Which solvable potential comes closest to a Molière-type screened nucleus?

In the continuum in three dimensions, H = −½∇² + V(r) in atomic units, with V(r) = −50(0.35e^(−r) + 0.55e^(−4r) + 0.1e^(−20r))/r. With n radial nodes, bound the levels (n = 0, ℓ = 3), (n = 1, ℓ = 2), (n = 2, ℓ = 1) and (n = 3, ℓ = 0) by pointwise comparison with solvable potentials. Errors, in brackets, are relative to the binding energy.

Bounds are rounded outwards (lower ones down, upper ones up). Errors and the gap come from the printed numbers.

Let U be V plus the centrifugal term. If U − W ≥ c everywhere, min–max puts each level above c plus W's level, and U − W ≤ c puts it below. Each c is proved in interval arithmetic, for rounded parameters. Only some of the forms tried are listed. On each side the last is the best, leaving aside any that barely improves on a simpler one. Errors are measured from the middle of the node count's interval.

For n = 0, ℓ = 3, U = −50(0.35e^(−r) + 0.55e^(−4r) + 0.1e^(−20r))/r + 6/r², and a validated node count gives −0.4445 < E < −0.4444.
- The Eckart form, W = ½[s(s − 1)α²/sinh²(αr) − bα coth(αr)], has the level ½[−b²/(2n + 2s)² − α²(n + s)²] if b > 2α(n + s)². With α = 1.8, s = 3.32 and b = 46.6: W = 12.477888/sinh²(1.8r) − 41.94 coth(1.8r) and U − W ≥ 41.9076, tightest at r ≈ 0.35 and 0.93. Adding ½[−(46.6/6.64)² − 5.976²] ≈ −42.4830 gives E ≥ −0.576 (30%).
- The pseudoharmonic form, W = ½[s(s − 1)/r² + b²r²], has the level ½[b(4n + 2s + 1)]. With s = 76 and b = 0.0486: W = 2850/r² + 0.00118098r² and U − W ≤ −3.6653, tightest at r ≈ 39. Adding ½[0.0486·153] ≈ 3.7179 gives E ≤ 0.053 (112%).
The gap is 142%. This is how far the two best curves lie from U:
r | 0.32 | 0.53 | 0.88 | 1.4 | 2.2
probability inside r | 2% | 15% | 50% | 84% | 98%
Eckart, below | 0.035 | 0.132 | 0.003 | 0.158 | 0.401
pseudoharmonic, above | 27833.403 | 10146.598 | 3678.030 | 1450.513 | 584.827

For n = 1, ℓ = 2, U = −50(0.35e^(−r) + 0.55e^(−4r) + 0.1e^(−20r))/r + 3/r², and a validated node count gives −3.625 < E < −3.624.
- Eckart, with α = 2, s = 2.73 and b = 69.5: W = 9.4458/sinh²(2r) − 69.5 coth(2r) and U − W ≥ 67.183, tightest at r ≈ 0.77. Adding ½[−(69.5/7.46)² − 7.46²] ≈ −71.22302 gives E ≥ −4.05 (12%).
- Eckart, with α = 1.8, s = 3 and b = 72.3: W = 9.72/sinh²(1.8r) − 65.07 coth(1.8r) and U − W ≤ 65.201, tightest at r ≈ 0.41 and 4.1. Adding ½[−(72.3/8)² − 7.2²] ≈ −66.758 gives E ≤ −1.55 (57%).

For n = 2, ℓ = 1, U = −50(0.35e^(−r) + 0.55e^(−4r) + 0.1e^(−20r))/r + 1/r², and a validated node count gives −6.140 < E < −6.139.
- Eckart, with α = 2.1, s = 1.84 and b = 80.8: W = 3.408048/sinh²(2.1r) − 84.84 coth(2.1r) and U − W ≥ 80.727, tightest at r ≈ 0.062 and 0.74. Adding ½[−(80.8/7.68)² − 8.064²] ≈ −87.858 gives E ≥ −7.14 (16%).
- Eckart, with α = 1.7, s = 2 and b = 72.1: W = 2.89/sinh²(1.7r) − 61.285 coth(1.7r) and U − W ≤ 61.306, tightest at r ≈ 0.39 and 5.9. Adding ½[−(72.1/8)² − 6.8²] ≈ −63.733 gives E ≤ −2.42 (61%).

For n = 3, ℓ = 0, U = −50(0.35e^(−r) + 0.55e^(−4r) + 0.1e^(−20r))/r, and a validated node count gives −7.555 < E < −7.554.
- Eckart, with α = 2.4, s = 0.96 and b = 94.3: W = −0.110592/sinh²(2.4r) − 113.16 coth(2.4r) and U − W ≥ 106.437, tightest at r ≈ 0.64. Adding ½[−(94.3/7.92)² − 9.504²] ≈ −116.046 gives E ≥ −9.61 (27%).
- Eckart, with α = 1.7, s = 1 and b = 73.5: W = −62.475 coth(1.7r) and U − W ≤ 62.498, tightest at r ≈ 0.36 and ∞. Adding ½[−(73.5/8)² − 6.8²] ≈ −65.325 gives E ≤ −2.82 (63%).

By these comparisons, the step from (n = 3, ℓ = 0) up to (n = 2, ℓ = 1) is between −5 and 8, which leaves their order open.